Band bottom of a hexagonal array of antidots with space group P3̄m1

A particle in the infinite continuum has H = −∇²/(4π²) + V. The cell is spanned by two unit vectors 120° apart and a perpendicular one of length 0.8. With centres in fractional coordinates, V = 1.5 in balls of radius 0.29 centred at (1/3, 2/3, 0.35) and (2/3, 1/3, 0.65); and V = 0 elsewhere. Bound its least energy E₀.

Bounds are rounded outwards (lower ones down, upper ones up), and each term in a sum's upper bound is rounded up. Percentage widths come from the printed numbers.

The balls fill f = 2×(4π/3)×0.29³/(0.8×√3/2) ≈ 0.29491 of the cell. So ⟨V⟩ ≈ 0.44237, its variance is σ² ≈ 0.4679, and 0 ≤ E₀ ≤ 0.443. Wave vectors are listed in the reciprocal basis, so exp(2πi G·r) is periodic for integers G = (h, j, l), and |G|² = (4/3)[h² + hj + j² + 1.171875l²]. The ground state is periodic, and every wave but the constant has kinetic energy t = |G|² ≥ 4/3. Temple's bound is ⟨V⟩ − σ²/(4/3 − ⟨V⟩) ≥ −0.083, no better than min V. Capping all those t at 4/3 lowers H to 4/3 + V minus 4/3 times the projector on the constant. So E is a lower bound if 4/3 + V − E is positive, with harmonic mean at least 4/3. At E = 0.226 that mean is 1/(0.29491/(4/3 + 1.274) + 0.70509/(4/3 − 0.226)) ≈ 1.3336.

The Fourier coefficients are V(G) = V f F S, where F = 3(sin x − x cos x)/x³ at x = 2π|G| × radius, and S is the mean of exp(−2πi G·r) over the centres. Let w sum |V(G)|² over a set of equivalent G, so that by Parseval the w total σ². Off the constant, H ≥ t, so by the Schur complement any E below 4/3 with Σ w/(t − E) ≤ ⟨V⟩ − E is a lower bound. Try E = 0.225, with F and w calculated from unrounded values:

G | count | t | x | F | S | w | w/(t − 0.225) ≤
(1, 0, 0) | 6 | 4/3 | 2.10 | 0.622 | −0.5 | 0.1135 | 0.1025
(0, 0, 1) | 2 | 1.5625 | 2.28 | 0.569 | −0.588 | 0.04372 | 0.0327
(1, 0, 1) | 6 | 139/48 | 3.10 | 0.316 | −0.407 | 0.0194 | 0.0073
(0, 1, 1) | 6 | 139/48 | 3.10 | 0.316 | 0.995 | 0.1159 | 0.0434
(1, 1, 0) | 6 | 4 | 3.64 | 0.168 | 1 | 0.03317 | 0.0088
(2, 0, 0) | 6 | 16/3 | 4.21 | 0.047 | −0.5 | 0.000638 | 0.0002
(1, 1, 1) | 12 | 5.5625 | 4.30 | 0.031 | −0.588 | 0.000774 | 0.0002
(0, 0, 2) | 2 | 6.25 | 4.56 | −0.009 | −0.309 | 2.85×10⁻⁶ | 0.0001

The remaining 0.141, or 30% of σ², has t ≥ 331/48 and adds at most 0.0212. The total, 0.2164, is under ⟨V⟩ − E ≥ 0.2173, so E₀ ≥ 0.225, which is worse than 0.226.

Now keep all waves below t = Λ, and write [g] for a function's matrix in them. Schur's bound subtracts ([V²] − [V]²)/(Λ − E) from [V]. Capping the kinetic energy at Λ replaces [V] by [1/(Λ + V − E)]⁻¹ − Λ + E, since a positive g is at least [1/g]⁻¹. Either way, E is a lower bound if t plus that matrix has no eigenvalue below E.

waves | Λ | Ritz (upper) | Schur | capped | width/(⟨V⟩ − E₀) | time
1 | 4/3 | 0.45 | 0.07 | 0.22 | 168% | 3 ms
21 | 4 | 0.313 | 0.281 | 0.287 | 19% | 3 ms
47 | 6.90 | 0.311 | 0.293 | 0.296 | 11% | 5 ms
149 | 14.1 | 0.3061 | 0.3016 | 0.3019 | 3.1% | 22 ms
393 | 26.9 | 0.3056 | 0.3036 | 0.3037 | 1.4% | 0.2 s
977 | 148/3 | 0.30509 | 0.30440 | 0.30441 | 0.50% | 2.1 s

So 0.30441 ≤ E₀ ≤ 0.30509. The table's percentages take ⟨V⟩ − E₀ as 0.13728. From 149 waves on, the width falls about as Λ^−1.5. The Ritz state has kinetic energy 0.10, and 13% of its weight in the balls, which fill 29%.

Second-order perturbation theory has Σw/t ≈ 0.0851 + 0.0280 + 0.0067 + 0.0400 + 0.0083 + 0.0001 + 0.0001 + 5×10⁻⁷, plus at most 0.0205. Its energy, in [0.253, 0.275], is provably too low.

At other strengths:

V scaled by | ⟨V⟩ | capped, one wave | E₀ from 393 waves
−1 | −0.442 | −0.856 | [−0.6437, −0.6404]
0.25 | 0.111 | 0.091 | [0.1001, 0.1003]
1 | 0.442 | 0.226 | [0.3037, 0.3056]
4 | 1.769 | 0.337 | [0.585, 0.597]